A ladder of bounds on the lowest ¹A′, ³A′ and ³A″ levels of LiH₂³⁺ (triangle with sides R and 3R/2 at 60°, R = 1.25 bohr)

Two electrons move in the continuum around fixed nuclei: H(1) is a distance R from H(2) and Li is 3R/2 from it, at an angle of 60°, where R = 1.25. In atomic units Ĥ = h₁ + h₂ + 1/r₁₂, with h = −∇²/2 − 1/r_H(1) − 1/r_H(2) − 3/r_Li. Energies omit the nuclear repulsion, 1/1.25 + 3/1.654 + 3/1.875 ≈ 4.214. The point group is Cs, with H(1) at (1.07, 0, 0), H(2) at (0.56, −1.14, 0) and Li at (−0.54, 0.38, 0). In each of the sectors ¹A′ (totally symmetric), ³A′ and ³A″ (transforming like z), the levels are E₀ ≤ E₁ ≤ …, with each multiplet counted once. Enclose E₀.

Bounds are rounded outwards (lower ones and ρ down, upper ones up). Percentage gaps come from the printed numbers.

The simplest bound unites the centres. With the hydrogen-like g_A = −∇²/2 − 5/r_A, h = (1/5)g_H(1) + (1/5)g_H(2) + (3/5)g_Li, so dropping the repulsion and filling each g's shells gives at least −25 for singlets (1s²) and −15.625 for triplets (1s 2s). The states of h below −1.04 are counted by the eigenvalues above 1 of its Birman–Schwinger kernel. Expanding that in 1518 Sturmians, with a bound on the rest, shows that eigenvalue number 14 is at most 0.961, so there are only 13: 9×a′ + 4×a″. Gaussian orbitals |i⟩ approximate those, and 4×a′ + 2×a″ more allow for correlation. Bounds on their residuals prove h ≥ Σ eᵢ|i⟩⟨i| − 1.04(1 − P), where P projects on all 19. These are the main ones used below, with their radius about the centre of charge, their mean inverse distance from each kind of centre (which shows where they sit) and their e:

orbital | √⟨r²⟩ | ⟨1/r_H(1)⟩ | ⟨1/r_H(2)⟩ | ⟨1/r_Li⟩ | e
1a′ | 0.854 | 0.62 | 0.55 | 2.98 | −5.653
2a′ | 1.31 | 1.21 | 1.09 | 0.78 | −3.025
3a′ | 1.57 | 0.75 | 0.72 | 0.75 | −2.278
1a″ | 1.61 | 0.58 | 0.54 | 0.81 | −2.140
4a′ | 2.1 | 0.42 | 0.38 | 0.82 | −1.871
5a′ | 2.0 | 0.61 | 0.81 | 0.68 | −1.623
2a″ | 2.4 | 0.52 | 0.52 | 0.52 | −1.368
3a″ | 2.6 | 0.43 | 0.42 | 0.45 | −1.218
4a″ | 3.4 | 0.34 | 0.32 | 0.41 | −1.079

¹A′ has 13·14/2 (a′⊗a′) + 6·7/2 (a″⊗a″) = 112 configurations. ³A′ has 13·12/2 (a′⊗a′) + 6·5/2 (a″⊗a″) = 93 configurations. ³A″ has 13·6 (a′⊗a″) = 78 configurations. Without repulsion a configuration has its bare energy, the sum of its e. A state with an electron outside P is only known to lie above −5.653 − 1.04 = −6.693, a ceiling on every bound from these orbitals. Bazley's projection restores part of the repulsion: by Cauchy–Schwarz, 1/r₁₂ is at least the operator that is (Q r₁₂ Q)⁻¹ on a set Q of configurations and 0 elsewhere, so that replacement lowers every level.

Alone in Q, a configuration is lifted by 1/⟨r₁₂⟩, which is less than its true ⟨1/r₁₂⟩, while the others stay at their bare energies. The lowest few are:

sector | configuration | bare | ⟨r₁₂⟩ | bare + 1/⟨r₁₂⟩ | ⟨1/r₁₂⟩
¹A′ | (1a′)² | −5.653 − 5.653 = −11.306 | 0.7363 | −9.95 | 1.86
¹A′ | 1a′ 2a′ | −5.653 − 3.025 = −8.678 | 1.666 | −8.08 | 0.782
¹A′ | 1a′ 3a′ | −5.653 − 2.278 = −7.931 | 1.626 | −7.32 | 0.788
¹A′ | 1a′ 4a′ | −5.653 − 1.871 = −7.524 | 1.772 | −6.96 | 0.789
³A′ | 1a′ 2a′ | −5.653 − 3.025 = −8.678 | 1.750 | −8.11 | 0.652
³A′ | 1a′ 3a′ | −5.653 − 2.278 = −7.931 | 1.714 | −7.35 | 0.689
³A′ | 1a′ 4a′ | −5.653 − 1.871 = −7.524 | 1.829 | −6.98 | 0.653
³A′ | 1a′ 5a′ | −5.653 − 1.623 = −7.276 | 2.164 | −6.81 | 0.583
³A″ | 1a′ 1a″ | −5.653 − 2.140 = −7.793 | 1.647 | −7.19 | 0.724
³A″ | 1a′ 2a″ | −5.653 − 1.368 = −7.021 | 2.428 | −6.61 | 0.498
³A″ | 1a′ 3a″ | −5.653 − 1.218 = −6.871 | 2.585 | −6.48 | 0.447
³A″ | 1a′ 4a″ | −5.653 − 1.079 = −6.732 | 3.216 | −6.42 | 0.389

With Q made of all configurations of the lowest orbitals (10 s in all), each sector's first two levels are bounded as follows:

orbitals | size of Q in ¹A′ | E₀ ≥ | E₁ ≥ | size of Q in ³A′ | E₀ ≥ | E₁ ≥ | size of Q in ³A″ | E₀ ≥ | E₁ ≥
1 | 1 | −9.948 | −8.678 | 0 | −8.678 | −7.931 | 0 | −7.793 | −7.021
2 | 3 | −9.928 | −8.053 | 1 | −8.107 | −7.931 | 0 | −7.793 | −7.021
3 | 6 | −9.926 | −8.052 | 3 | −8.107 | −7.524 | 0 | −7.793 | −7.021
4 | 7 | −9.924 | −8.051 | 3 | −8.107 | −7.524 | 3 | −7.186 | −7.021
6 | 16 | −9.893 | −8.029 | 10 | −8.090 | −7.343 | 5 | −7.181 | −7.021
9 | 31 | −9.887 | −8.020 | 22 | −8.083 | −7.338 | 14 | −7.176 | −6.871
13 | 55 | −9.885 | −8.019 | 42 | −8.083 | −7.326 | 36 | −7.164 | ceiling
16 | 88 | −9.786 | −7.993 | 72 | −8.069 | −7.320 | 48 | −7.161 | ceiling
19 | 112 | −9.760 | −7.989 | 93 | −8.067 | −7.305 | 78 | −7.138 | ceiling

For a normalized ψ of K symmetrized correlated Gaussians, λ = ⟨Ĥ⟩ is an upper bound and r = (Ĥ − λ)ψ is the residual. If λ < ρ ≤ E₁, then (Ĥ − E₀)(Ĥ − ρ) ≥ 0, which gives Temple's E₀ ≥ λ − ‖r‖²/(ρ − λ). Even with half its kinetic energy, h is certified to stay above −10.9. So with T the electrons' kinetic energy and any s > 0, Ĥ + c ≥ (T + s)/2 for c = 21.8 + s/2. Dividing the product by Ĥ + c discounts the residual's short wavelengths, and gives the weighted bound E₀ ≥ λ − μ(ρ + c)/(ρ − λ) for a certified μ ≥ 2⟨r|(T + s)⁻¹|r⟩. Both norms are rounded up far enough to cover the rounding of λ.

¹A′ has ρ = −7.989, s = 5 and c = 24.3:

K | λ | ‖r‖² | μ | Temple's bound | weighted bound | seconds
4 | −9.545 | 23.1 | 0.117 | −24.4 | −10.772 | 0.08
8 | −9.589 | 13.3 | 0.0302 | −17.91 | −9.897 | 0.2
16 | −9.6007 | 7.76 | 0.00677 | −14.42 | −9.6693 | 0.4
32 | −9.60329 | 2.92 | 0.000980 | −11.42 | −9.61320 | 0.8
64 | −9.603670 | 1.32 | 9.48×10⁻⁵ | −10.422 | −9.604628 | 2.4
128 | −9.6037052 | 0.476 | 9.53×10⁻⁶ | −9.899 | −9.6038015 | 7.8
256 | −9.6037083 | 0.306 | 1.61×10⁻⁶ | −9.794 | −9.6037246 | 28

In the last row ρ − λ = 1.6147083, so the weighted bound subtracts 1.61×10⁻⁶·16.311/1.6147083 ≤ 0.0000163.

³A′ has ρ = −7.305, s = 5 and c = 24.3:

K | λ | ‖r‖² | μ | Temple's bound | weighted bound | seconds
4 | −7.945 | 17.7 | 0.132 | −35.7 | −11.451 | 0.07
8 | −8.011 | 9.14 | 0.0546 | −21.0 | −9.326 | 0.1
16 | −8.039 | 6.68 | 0.0169 | −17.14 | −8.431 | 0.3
32 | −8.0470 | 3.74 | 0.00352 | −13.09 | −8.1277 | 0.7
64 | −8.04844 | 1.69 | 0.000402 | −10.33 | −8.05763 | 2.2
128 | −8.04859 | 0.639 | 5.12×10⁻⁵ | −8.908 | −8.04977 | 7.4
256 | −8.048615 | 0.336 | 7.33×10⁻⁶ | −8.501 | −8.048783 | 29

In the last row ρ − λ = 0.743615, so the weighted bound subtracts 7.33×10⁻⁶·16.995/0.743615 ≤ 0.000168.

³A″ has ρ = −6.693, s = 5 and c = 24.3:

K | λ | ‖r‖² | μ | Temple's bound | weighted bound | seconds
4 | −7.064 | 16.3 | 0.0911 | −51.0 | −11.388 | 0.1
8 | −7.107 | 8.37 | 0.0225 | −27.4 | −8.064 | 0.3
16 | −7.119 | 4.23 | 0.00633 | −17.05 | −7.381 | 0.6
32 | −7.1224 | 2.28 | 0.00123 | −12.44 | −7.1729 | 1.5
64 | −7.1229 | 0.898 | 0.000275 | −9.22 | −7.1342 | 3.8
128 | −7.12306 | 0.607 | 4.87×10⁻⁵ | −8.54 | −7.12506 | 12
256 | −7.123078 | 0.516 | 1.24×10⁻⁵ | −8.33 | −7.123586 | 46

In the last row ρ − λ = 0.430078, so the weighted bound subtracts 1.24×10⁻⁵·17.607/0.430078 ≤ 0.000508.

Here are the lower bounds together. In brackets is each one's gap to the best upper bound, relative to the ionization energy (the ion's ground energy, from a separate trial function, less this level's upper bound: −5.651 + 9.603 = 3.952 for ¹A′, −5.651 + 8.048 = 2.397 for ³A′, −5.651 + 7.123 = 1.472 for ³A″).

method | ¹A′ | ³A′ | ³A″
united centres | −25 (390%) | −15.625 (316%) | −15.625 (578%)
bare | −11.306 (43%) | −8.678 (26%) | −7.793 (46%)
Bazley, one configuration | −9.948 (8.7%) | −8.107 (2.4%) | −7.186 (4.3%)
Bazley, 19 orbitals | −9.760 (4.0%) | −8.067 (0.77%) | −7.138 (1.0%)
Temple | −9.794 (4.8%) | −8.501 (19%) | −8.33 (82%)
weighted | −9.6037246 (0.00041%) | −8.048783 (0.0070%) | −7.123586 (0.035%)
E₀ ∈ | [−9.6037246, −9.6037083] | [−8.048783, −8.048615] | [−7.123586, −7.123078]

³A′ − ¹A′ is in [1.5549253, 1.5551096], and the first row whose bound on ³A′ proves that order is "bare". ³A″ − ¹A′ is in [2.4801223, 2.4806466], and the first row whose bound on ³A″ proves that order is "bare". Adding at least 4.214 for the centres puts ¹A′ above −5.390, at least 1.832 above separated ground-state Li⁺ + H⁺ + H⁺ (at most −(3 − 5/16)² ≤ −7.222, by a screened 1s² trial function). Adding at least 4.214 for the centres puts ³A′ above −3.835, at least 1.165 above separated ground-state Li²⁺ + H + H⁺ (−9/2 − 1/2 = −5). The lowest triplet is ³A′, as the same methods give ³A″ ≥ −7.123586. The last trial functions have these means, which are not bounds (Σ runs over the electrons, and equivalent centres are averaged):

state | kinetic energy | r₁₂ | 1/r₁₂ | Σ1/r_H(1) | Σ1/r_H(2) | Σ1/r_Li
¹A′ | 7.143 | 0.887 | 1.534 | 1.277 | 1.117 | 5.296
³A′ | 5.836 | 1.88 | 0.601 | 1.809 | 1.662 | 3.672
³A″ | 5.369 | 1.95 | 0.610 | 1.189 | 1.077 | 3.612